Size consistency of a 2-RDM bound: one C–Cl σ bond and two lone pairs of chlorobenzene with its Cl–C2 bond stretched to 2.25 Å, far from a copy

A. Chlorobenzene (C₆H₅Cl, SMILES Clc1ccccc1, with its heavy atoms numbered from the left), with its Cl–C2 bond stretched from 1.73 to 2.25 Å. It lies in the yz plane. We keep 6 electrons in 4 localized RHF/6-31G orbitals, and freeze the other 52. Filled in the mean field: 1 = σ(Cl–C2), 2 = py(Cl), 3 = px(Cl). Empty: 4 = σ*(Cl–C2).

B is a copy of A, with orbitals 5, 6, 7 and 8.

H = Σ h_pq E_pq + ½ Σ (pq|rs)(E_pq E_rs − δ_qr E_ps), where E_pq = a_p†a_q + b_p†b_q, and a and b annihilate up and down electrons. Our bounds are for this finite model, defined by these rounded integrals, with h_pq = h_qp, (pq|rs) = (qp|rs) = (rs|pq) and all others zero. All energies are in millihartree.
h11 = −2573, h22 = −2631, h33 = −2628, h44 = −1887, h55 = −2573, h66 = −2631, h77 = −2628, h88 = −1887, h14 = −393, h58 = −393
(11|11) = 482, (11|22) = 402, (11|33) = 401, (11|44) = 445, (22|22) = 521, (22|33) = 464, (22|44) = 329, (33|33) = 521, (33|44) = 329, (44|44) = 522, (55|55) = 482, (55|66) = 402, (55|77) = 401, (55|88) = 445, (66|66) = 521, (66|77) = 464, (66|88) = 329, (77|77) = 521, (77|88) = 329, (88|88) = 522
(12|12) = 24, (13|13) = 24, (14|14) = 132, (23|23) = 29, (24|24) = 12, (34|34) = 12, (56|56) = 24, (57|57) = 24, (58|58) = 132, (67|67) = 29, (68|68) = 12, (78|78) = 12
(11|14) = 17, (22|14) = 102, (33|14) = 102, (44|14) = −82, (55|58) = 17, (66|58) = 102, (77|58) = 102, (88|58) = −82
(12|24) = 15, (13|34) = 15, (56|68) = 15, (57|78) = 15

A and B are so far apart that they don't interact, but we treat them as one system, with one electron removed, so N = 11. Does the error of a lower bound add over the two, and how cheaply can we bound the energy E of the lowest doublet to within 0.7, using no density matrix that covers a whole molecule? The variational 2-RDM (two-electron reduced density matrix) lower bound, or bootstrap, is a semidefinite program. Its unknowns are the one- and two-body moments (expectation values), and it minimizes ⟨H⟩ under conditions that the true state meets. The moments that it finds, the minimizer, need not be those of any state. They can be taken real, and averaged over spin rotations, the changes of orbitals' signs that leave H unchanged and a common phase of A's orbitals. For an open shell, averaging over rotations makes the program smaller but the bound weaker. We start with the sum rules ⟨N⟩ = 11, ⟨E_pq N⟩ = 11⟨E_pq⟩ and ⟨S²⟩ = ¾, and with ⟨O†O⟩ ≥ 0 for every O that removes two electrons (the P condition), adds two (Q) or moves one (G). At each step we try further conditions, going on to larger ones, up to a limit, if none gains much. We shortlist them by their results, and from that list keep the cheapest that meets the target, or else the cheapest that gains at least nine tenths as much as the best.

For orbital 1, say, α1 = a1†a1, β1 = b1†b1, α1′ = 1 − α1, n1 = E11, m1 = 2 − n1, q1 = n1 − 1, S1 is its spin, and z1, s1 and d1 project on zero, single and double occupation. A configuration lists the number of electrons in each orbital. The upper bound comes from a trial state, here an equal mixture of the two degenerate lowest doublet eigenvectors, at −18077.19. Its main configurations, with their weights rounded down, are 22202210 46.8%, 22102220 46.8%, 12112220 1.5%, 22201211 1.5%, 02222210 1.0%, 22100222 1.0%. Numbers are computed in floating point unless they are called proved. Proved bounds are rounded outwards. Unproved energies and gains can be off by 1 in their last digit, as we round them so that they add up. Working uses the printed numbers, an expectation value given without working uses the unrounded moments, and a 0 may be a small number rounded.

The best way to share the electrons is A with 5 electrons and spin ½, at −8830.643, and B with 6 electrons and spin 0, at −9246.545, or the reverse. On each alone, P, Q and G leave gaps of 0.34 and 0.00, which add up to 0.34. H has no terms that link A and B, so equally good minimizers can differ in the moments that do, and a difference or violation there may cost no energy.

Step 1. P, Q and G give −18112.30, which leaves a gap of 35.11. We show a few of the moments, rounded, in units of 10⁻³. We mostly pick ones that differ a lot from the trial state's, or that a test below depends on.
moment | meaning | trial state | minimizer
n4 | electrons in σ*(Cl–C2) of A | 46 | 94
n8 | electrons in σ*(Cl–C2) of B | 46 | 94
m1q3 | holes in σ(Cl–C2) of A times excess electrons in px(Cl) of A | 24 | 66
q3n4 | excess electrons in px(Cl) of A times electrons in σ*(Cl–C2) of A | 24 | −39
S3·S7 | spin correlation of px(Cl) of A and px(Cl) of B | 0 | −19
E41² | a pair from σ(Cl–C2) of A to σ*(Cl–C2) of A | −227 | −285
E85² | a pair from σ(Cl–C2) of B to σ*(Cl–C2) of B | −227 | −285
Against the trial state, the minimizer changes the terms of H that move no electrons by −25.1. Among the others, it saves most on moving a pair from σ(Cl–C2) of A to σ*(Cl–C2) of A (−7.5), then a pair from σ(Cl–C2) of B to σ*(Cl–C2) of B (−7.5).

From the trial state to the minimizer, A's mean number of electrons goes 5.5000 → 5.5000, its variance 0.2500 → 0.0750 and its squared spin 0.3750 → 0.4428. A's energy changes by −17.553, and B's by −17.553.

At each step we separately build a bound on each molecule's own energy, and may reserve a numbered test for one of them, even if other kinds of test promise more. To find the other numbered tests, we scan thousands of simple inequalities at the minimizer, and pick a few that it breaks, favouring short ones with a large estimated gain.

(1) X = α3 + β3 + β4 − α1′ − α2′ − 1 takes integer values, so X(X − 1) ≥ 0.
⟨½X(X − 1)⟩ = ⟨1 + 2 α1′ + 2 α2′ − α3 − β3 − β4 + α1′α2′ − α1′α3 − α1′β3 − α1′β4 − α2′α3 − α2′β3 − α2′β4 + α3β3 + α3β4 + β3β4⟩ = 1000 + 2(38) + 2(2) − 742 − 742 − 47 + 0 − 37 − 34 − 28 − 2 − 2 − 0 + 485 + 9 + 18 = −42, which is impossible. The trial state gives 8.1. Mixing in 42/50.1 ≈ 84% of the trial state would repair it, so alone it can close at most that much of the gap.

(2) X = q3 + n4 − m1 − m2, the electrons in molecule A less 5, takes integer values, so X² ≥ X.
⟨X⟩ = ⟨q3 + n4 − m1 − m2⟩ = 485 + 94 − 76 − 3 = 500
⟨X²⟩ = ⟨1 + m1 + m2 + n4 + 2 z1 + 2 z2 − s3 + 2 d4 + 2 m1m2 − 2 m1q3 − 2 m1n4 − 2 m2q3 − 2 m2n4 + 2 q3n4⟩ = 1000 + 76 + 3 + 94 + 2(25) + 2(0) − 515 + 2(34) + 2(0) − 2(66) − 2(116) − 2(3) − 2(1) + 2(−39) = 326
⟨½X(X − 1)⟩ = ½(326) − ½(500) = −87, which is impossible. The trial state gives 0.

(3) Let F be the part of H on molecule A.
Diagonalizing it for each number of electrons and spin that can occur there, and rounding down to eighths, shows that F is at least: (0, 0) 0, (1, ½) −2751.75, (2, 0) −4966.625, (2, 1) −4950.875, (3, ½) −6705.375, (3, 3/2) −6717, (4, 0) −7967.5, (4, 1) −8025.375, (4, 2) −7582, (5, ½) −8830.75, (5, 3/2) −8520.5, (6, 0) −9246.625, (6, 1) −9011.125, (7, ½) −9076.625, (8, 0) −8378.
With X = n1 + n2 + n3 + n4 − 6, it follows that F ≥ L = −9246.75 − 416 X. This is a subsystem constraint.
As plain numbers, the minimizer has ⟨F⟩ = −9056.15 and ⟨X⟩ = −0.5, so ⟨F − L⟩ = −9056.15 + 9246.75 + 416(−0.5) = −17.4, which is impossible. The trial state gives 0.16.

Erdahl's T1 condition is ⟨O†O + OO†⟩ ≥ 0 for any sum O of products of three annihilators. The three-body terms cancel. T2 is like T1, but for products of a creator followed by two annihilators. Braces limit O to some orbitals. Three sets in braces give the orbitals for each of O's three factors. Doublet or quartet limits O to that spin.
A condition's cost is its number of Lagrange multipliers: one for an equation or inequality, and r(r + 1)/2 for each spin block with r rows, which makes 6304 for P, Q and G. Its least eigenvalue is that of its matrix at the current minimizer, in the moments' units, with a row for each distinct product of operators. Its gain is the rise in the bound when we add it and solve again.
We usually include T1 or T2 on one whole molecule, drawn at random. To search for good orbitals for another condition, we estimate the gains of many choices, solve with up to three of the most promising, and list the best. Other candidates may just take the orbitals of a numbered test. In all we solve with 13 conditions, and list 9.
condition | cost | least eigenvalue | gain
(1) alone | 1 | – | 1.11
(3) alone | 1 | – | 16.25
(2) alone | 1 | – | 31.94
quartet T2 on {3,7}†{1,5,8}{4,5,8} | 78 | −20 | 0.43
doublet T2 on {3,7}†{4,8}{1,4,5,8} | 300 | −20 | 0.59
T2 on {1,4,7} | 423 | −20 | 0.31
T1 on {1,3,4,7,8} | 875 | −27 | 0.39
doublet T1 on {4,7}{3,5,8}{1,3,4,5,7,8} | 903 | −27 | 0.47
T2 on {5,6,7,8} | 2380 | −6.4 | 0.04
We keep (2) alone, and the gap falls to 3.17.

Step 2. The unit is now 10⁻⁴.
moment | meaning | trial state | minimizer
z1 | σ(Cl–C2) of A empty | 146 | 179
S1·S3 | spin correlation of σ(Cl–C2) of A and px(Cl) of A | −39 | −61
S3·S8 | spin correlation of px(Cl) of A and σ*(Cl–C2) of B | 0 | 78
S4·S7 | spin correlation of σ*(Cl–C2) of A and px(Cl) of B | 0 | 78
E41² | a pair from σ(Cl–C2) of A to σ*(Cl–C2) of A | −2274 | −2480

A's mean number of electrons goes 5.5000 → 5.5000, its variance 0.2500 → 0.2500 and its squared spin 0.3750 → 0.3697. A's energy changes by −1.587, and B's by −1.587.

(4) The spin of σ(Cl–C2) of A can't pair fully with px(Cl) of A and σ*(Cl–C2) of A at once. They have spin j ≤ 1, and its product with a spin ½ is at least −(j + 1)/2. So S1·(S3 + S4) ≥ −s1.
⟨s1 + S1·S3 + S1·S4⟩ = 144 + (−61) + (−109) = −26, which is impossible. The trial state gives 13.4.

(5) This tests the amplitude for moving an electron from σ(Cl–C2) of A to σ*(Cl–C2) of A with the T2 operators u = b1†a1a4 and v = b3†a1a3, writing (u,v) for ⟨u†v + vu†⟩.
(u,u) = ⟨α1β1′α4 + α1′β1α4′⟩ = ⟨α1′ − α1′β1′ − α1′α4 + β1′α4⟩ = 251 − 179 − 251 + 178 = −1, which is already impossible
(v,v) = ⟨α1α3β3′ + α1′α3′β3⟩ = ⟨α3 − α1′α3 + α1′β3 − α3β3⟩ = 7521 − 233 + 192 − 5044 = 2436
(u,v) = ⟨−a4†b3†b1a3⟩ = 145
For O = 20u − v, (O,O) = 400(−1) + 2436 − 40(145) = −3764, which is impossible. The trial state gives 1299.

T2′ extends T2 by letting each of its two squares add its own single annihilators, on any of the same orbitals, to O. We can ask that a few orbitals have a positive reduced density matrix, with only the electron numbers and spins that the other orbitals can complete. Its higher moments are new unknowns, shared with any other condition on those orbitals. A density matrix has a row for each allowed state. Higher moments are chosen to make the least eigenvalue as large as possible, even where kept conditions share them.
We solve with 20 conditions, and list 12. From a long list like this one we also drop some at random, but never the best of all.
condition | cost | least eigenvalue | gain
density matrix of {1,3,4} | 104 | −2.2 | 0.42
quartet T2 on {5,7,8}†{1,7,8}{5,7,8} | 171 | −16 | 0.24
T2 on {5,7,8}†{5,7}{5,8} | 276 | −16 | 0.24
(5) for every choice of orbitals | 336 | – | 0.27
T2 on {1,3,4} | 423 | −16 | 0.24
T1 on {1,2,3,4,5} | 875 | −8.6 | 0.23
doublet T2 on {3,5,8}†{1,5,7}{4,7,8} | 1326 | −47 | 0.10
doublet T2 on {3,5,8}†{4,5,7}{1,4,5,8} | 1830 | −47 | 0.10
T2 on {5,6,7,8} | 2380 | −18 | 0.51
T1 on {1,2,3,4,5,7} | 2695 | −61 | 0.23
quartet T2 on {3,4,5,7,8}†{1,4,5,7,8}{3,4,5,7,8} | 2850 | −16 | 0.47
T2′ on {1,2,3,4} | 2928 | −31 | 0.77
The last addition has raised the gain of T2 on {5,6,7,8} from 0.04 to 0.51. We keep T2′ on {1,2,3,4}, and the gap falls to 2.40.

Step 3.
moment | meaning | trial state | minimizer
q3 | excess electrons in px(Cl) of A | 4999 | 8708
s3 | px(Cl) of A singly occupied | 5000 | 1291
S5·S7 | spin correlation of σ(Cl–C2) of B and px(Cl) of B | −39 | −95
S5·S8 | spin correlation of σ(Cl–C2) of B and σ*(Cl–C2) of B | −116 | −183
E85 | an electron from σ(Cl–C2) of B to σ*(Cl–C2) of B | 834 | 1773

A's mean number of electrons goes 5.5000 → 5.8698, its variance 0.2500 → 0.1132 and its squared spin 0.3750 → 0.0977. A's energy changes by −153.91, and B's by +151.51.

(6) W = 2 S5·S8 + S5·S7 vanishes unless σ(Cl–C2) of B has an unpaired electron. If only orbital 8 has one too, W ≥ −3/2, and if only 7 has, W ≥ −¾. If both have, W is ¾ in the quartet and −¾ ± ½√3 in the doublets. So, rounding down, W ≥ −(13/8) s5.
⟨(13/8) s5 + 2 S5·S8 + S5·S7⟩ = (13/8)(247) + 2(−183) + (−95) ≈ −60, which is impossible. The trial state gives 2.7.

(7) This tests the spins and occupations of σ(Cl–C2) of B, px(Cl) of B and σ*(Cl–C2) of B with the T2′ operators u = α5′a7, v = α8a7 and w = b8†b7a8.
(u,u) = ⟨α5′α7 + α5′α7′⟩ = ⟨α5′⟩ = 253
(v,v) = ⟨α7α8 + α7′α8⟩ = ⟨α8⟩ = 252
(w,w) = ⟨β7α8β8′ + β7′α8′β8⟩ = ⟨β8 + β7α8 − β7β8 − α8β8⟩ = 252 + 169 − 208 − 131 = 82
(u,v) = ⟨α5′α8⟩ = 252
(u,w) = 0
(v,w) = ⟨−a7†b8†b7a8⟩ = 39
For O = 3u − 3v + w, (O,O) = 9(253) + 9(252) + 82 − 18(252) + 6(0) − 6(39) = −143, which is impossible. The trial state gives 21.2.

We solve with 10 conditions, and list 8.
condition | cost | least eigenvalue | gain
(7) alone | 1 | – | 0.22
(6) alone | 1 | – | 0.16
density matrix of {5,7,8} | 104 | −4.0 | 0.86
(7) for every choice of orbitals | 336 | – | 0.22
quartet T2 on {5,7,8}†{2,5,6,7,8}{4,5,6,7,8} | 1035 | −23 | 0.31
quartet T1 | 1596 | −13 | 0.21
T2 on {5,6,7,8} | 2380 | −33 | 1.03
T1 on {1,4,5,6,7,8} | 2695 | −28 | 0.33
The last addition has raised the gain of T2 on {5,6,7,8} from 0.51 to 1.03. We keep T2 on {5,6,7,8}, and the gap falls to 1.37.

Step 4.
moment | meaning | trial state | minimizer
q3 | excess electrons in px(Cl) of A | 4999 | 7417
q7 | excess electrons in px(Cl) of B | 4999 | 3127
s3 | px(Cl) of A singly occupied | 5000 | 2581
E85 | an electron from σ(Cl–C2) of B to σ*(Cl–C2) of B | 834 | 1476
E41² | a pair from σ(Cl–C2) of A to σ*(Cl–C2) of A | −2274 | −2636
Against the trial state, the minimizer changes the terms of H that move no electrons by +0.60. Among the others, it saves most on moving an electron from σ(Cl–C2) of B to σ*(Cl–C2) of B (−8.91), then a pair from σ(Cl–C2) of A to σ*(Cl–C2) of A (−4.78).

A's mean number of electrons goes 5.5000 → 5.7416, its variance 0.2500 → 0.1916 and its squared spin 0.3750 → 0.1940. A's energy changes by −100.69, and B's by +99.32.

We solve with 4 conditions, and list 3.
condition | cost | least eigenvalue | gain
density matrix of {5,7,8} | 104 | −1.7 | 0.46
T1 on {1,2,3,4,7} | 875 | −3.8 | 0.00
T2 on {1,2,3,4} | 2380 | 0.14 | 0.00
We keep the density matrix of {5,7,8}, and the gap falls to 0.91.

Step 5. The unit is now 10⁻⁵.
moment | meaning | trial state | minimizer
m6 | holes in py(Cl) of B | 11 | 23668
m5q7 | holes in σ(Cl–C2) of B times excess electrons in px(Cl) of B | 2381 | 3218
m6q7 | holes in py(Cl) of B times excess electrons in px(Cl) of B | 9 | 23668
q3q7 | excess electrons in px(Cl) of A times excess electrons in px(Cl) of B | 0 | 23665
E85 | an electron from σ(Cl–C2) of B to σ*(Cl–C2) of B | 8340 | 11091

A's mean number of electrons goes 5.5000 → 5.6085, its variance 0.2500 → 0.2382 and its squared spin 0.3750 → 0.2936. A's energy changes by −45.39, and B's by +44.48.

(8) X = α7 + α8 − α5′ − α6′ takes integer values, so X(X − 1) ≥ 0.
⟨½X(X − 1)⟩ = ⟨α5′ + α6′ + α5′α6′ − α5′α7 − α5′α8 − α6′α7 − α6′α8 + α7α8⟩ = 2397 + 11834 + 82 − 2134 − 2353 − 11834 − 148 + 2138 = −18, which is impossible. The trial state gives 0.

We solve with 13 conditions, and list 12.
condition | cost | least eigenvalue | gain
(8) alone | 1 | – | 0.02
density matrices of {3,5,6,8} and {3,5,7,8} | 1694 | −5.2 | 0.11
T2 on {1,4,5,8}†{1,4,8}{1,4,5,8} | 2130 | −142 | 0.00
T2 on {1,2,3,4} | 2380 | 1.6 | 0.00
T1 on {1,2,3,4,5,6,8} | 6958 | −17 | 0.00
T2 on {1,2,4,5,8}†{1,4,5,8}{1,2,4,5,8} | 8535 | −164 | 0.00
all of T1 | 15792 | −17 | 0.00
doublet T2 on {1,2,3,4,5,8}†{1,4,5,8}{2,3,4,5,8} | 17391 | −357 | 0.01
T2 on {1,2,3,4,5,8}†{1,4,5,8}{2,3,4,5,8} | 20961 | −357 | 0.01
T2′ on {1,4,5,6,7,8} | 30201 | −605 | 0.47
T2 on {1,2,3,4,5,7,8}†{1,4,5,8}{2,3,4,5,7,8} | 45402 | −362 | 0.02
T2′ on {1,2,3,4,5,7,8}†{1,4,5,8}{1,2,3,4,5,7,8} | 51366 | −699 | 0.19
We keep T2′ on {1,4,5,6,7,8}, and the gap falls to 0.44.

In place of our additions, the density matrices of {1,2,3,4} and {5,6,7,8} would treat each molecule exactly, cost 1694 and leave 0.00. Since H conserves A's number of electrons, we could also fix it with further sum rules, and take the least of the bounds for all possible numbers. For those nearest the trial state's, P, Q and G alone then give −17102.17 for 4, −18077.61 for 5, −18077.61 for 6 and −17102.17 for 7.

Our five additions cost 35614, and meet the target. Leaving out each addition in turn would lose 30.96, 1.39, 0.00, 0.19 and 0.47. So T2 on {5,6,7,8}, the costliest that the target can spare, could now be dropped, which would save 2380 and leave a gap of 0.44. For comparison, P, Q and G would leave 34.58 with all of T1 at a cost of 15792, or 33.07 with all of T2′ at a cost of 164856.

For the member of the multiplet with Sz = S, which S₊ annihilates, instead of the average over rotations, P, Q and G alone would cost 18200 and leave an energy gap of 34.07.

For the conditions that we kept, the Lagrange multipliers write H as a constant plus terms with nonnegative expectation values (a sum-of-squares certificate, too long to print). Rounding them and the trial state, checking in exact arithmetic and rounding the result outwards proves −18077.64 ≤ E ≤ −18077.18.
Evaluating the certificate in the trial state shows where the remaining gap is, rounded so as to add up: 0.11 in Q, 0.22 in T2′ on {1,2,3,4} and 0.11 in T2′ on {1,4,5,6,7,8}. The other conditions have under 0.01 each.